A waveguide of width 4 with three bulges

x | 0 | 1 | 4 | 6 | 8 | 10 | 14 | 15 | 21 | 22 | 25 | 26 | 28
ceiling | 4 | 6 | 5 | 3 | 1 | 1 | 3 | 0 | 3 | 5 | 1 | 1 | 2
floor | 0 | 0 | −1 | −3 | −2 | −1 | −2 | −3 | −2 | −2 | −4 | −3 | −2

Two hard walls run straight between these heights, and level beyond them. Bound the eigenvalues λₙ of −∇² below the continuum.

Bounds are rounded outwards (lower ones down, upper ones up), and all levels with the potential V are rounded down. Gaps and percentages come from the printed numbers.

The continuum's edge is π²/16 = 0.6168503. A cross-section of width w costs at least V = π²/w², so the lowest level of −f″ + Vf is a lower bound. Trial states f(x) times the local transverse ground state instead see W = V + (π²(a² + ab + b²)/3 + (a − b)²/4)/w², where a and b are the floor's and ceiling's slopes. So every level of −f″ + Wf is an upper bound (Born–Huang).

x | w | a, b | Ww²
0 to 1 | 4 to 6 | 0, 2 | 7π²/3 + 1 = 24.03
1 to 4 | 6 | −1/3, −1/3 | 10π²/9 = 10.97
4 to 6 | 6 | −1, −1 | 2π² = 19.74
6 to 8 | 6 to 3 | 1/2, −1 | 5π²/4 + 9/16 = 12.90
8 to 10 | 3 to 2 | 1/2, 0 | 13π²/12 + 1/16 = 10.75
10 to 14 | 2 to 5 | −1/4, 1/2 | 17π²/16 + 9/64 = 10.63
14 to 15 | 5 to 3 | −1, −3 | 16π²/3 + 1 = 53.64
15 to 21 | 3 to 5 | 1/6, 1/2 | 121π²/108 + 1/36 = 11.09
21 to 22 | 5 to 7 | 0, 2 | 7π²/3 + 1 = 24.03
22 to 25 | 7 to 5 | −2/3, −4/3 | 55π²/27 + 1/9 = 20.22
25 to 26 | 5 to 4 | 1, 0 | 4π²/3 + 1/4 = 13.41
26 to 28 | 4 | 1/2, 1/2 | 5π²/4 = 12.34

At the energy edge − κ², the solution that decays on the left starts with f′/f = κ. By Sturm, a level lies lower exactly if f has a node or ends with f′/f < −κ. In unit steps, integrate with each step's least V at κ = 0.51, and with its largest W at κ = 0.24. The integration carries unrounded values.

to x | w there | least V | f′/f | largest W | f′/f
1 | 6 | 0.274 | 0.279 | 1.502 | 0.816
2 | 6 | 0.274 | 0.151 | 0.305 | 0.284
3 | 6 | 0.274 | 0.057 | 0.305 | 0.004
4 | 6 | 0.274 | −0.026 | 0.305 | −0.274
5 | 6 | 0.274 | −0.115 | 0.548 | −0.392
6 | 6 | 0.274 | −0.226 | 0.548 | −0.665
7 | 9/2 | 0.274 | −0.405 | 0.637 | −1.676
8 | 3 | 0.487 | −0.458 | 1.433 | node
9 | 5/2 | 1.097 | 0.224 | 1.721 | –
10 | 2 | 1.579 | 0.956 | 2.689 | –
11 | 11/4 | 1.305 | 0.971 | 2.657 | –
12 | 7/2 | 0.806 | 0.738 | 1.405 | –
13 | 17/4 | 0.546 | 0.541 | 0.868 | –
14 | 5 | 0.395 | 0.377 | 0.588 | –
15 | 3 | 0.395 | 0.302 | 5.960 | –
16 | 10/3 | 0.888 | 0.601 | 1.232 | –
17 | 11/3 | 0.734 | 0.610 | 0.998 | –
18 | 4 | 0.617 | 0.544 | 0.825 | –
19 | 13/3 | 0.526 | 0.465 | 0.693 | –
20 | 14/3 | 0.453 | 0.385 | 0.590 | –
21 | 5 | 0.395 | 0.306 | 0.509 | –
22 | 7 | 0.201 | 0.107 | 0.961 | –
23 | 19/3 | 0.201 | −0.051 | 0.504 | –
24 | 17/3 | 0.246 | −0.175 | 0.630 | –
25 | 5 | 0.307 | −0.274 | 0.809 | –
26 | 4 | 0.395 | −0.324 | 0.838 | –
27 | 4 | 0.617 | −0.120 | 0.771 | –
28 | 4 | 0.617 | 0.135 | 0.771 | –

The first ends above −0.51 with no node, so no level is below 0.3567. The second has a node, so λ₁ ≤ 0.5593. These and finer steps give these levels, where with V only the first is a bound:

step | levels with V | with W
1 | 0.3641, 0.3657, 0.5949, 0.61134 | 0.5534
1/4 | 0.3765, 0.3932, 0.615996 | 0.5227
1/32 | 0.3809, 0.4027 | 0.5153

Cutting off a lead 1.5 widths down with a Robin wall of coefficient κ leaves a tail that costs at least its threshold minus κ². So λₙ is at least the smaller of that and the cut region's n-th level, which finite elements bound by Lehmann–Goerisch. The same functions, with tails that decay at the rate κ, give upper bounds. Binding is the edge minus the upper bound.

n | κ | lower | upper | binding/edge | gap/binding
1 | 0.3871 | 0.466917 | 0.466925 | 24.3% | 0.0053%
2 | 0.3263 | 0.510297 | 0.510301 | 17.3% | 0.0038%

Neumann cuts at x = 0 and 28 leave level 3 at or above 0.7186, so exactly two levels lie below the edge. Of the binding energies of the first two, in steps of 1/32, V gives 157% and 201%, and W gives 68% and nothing.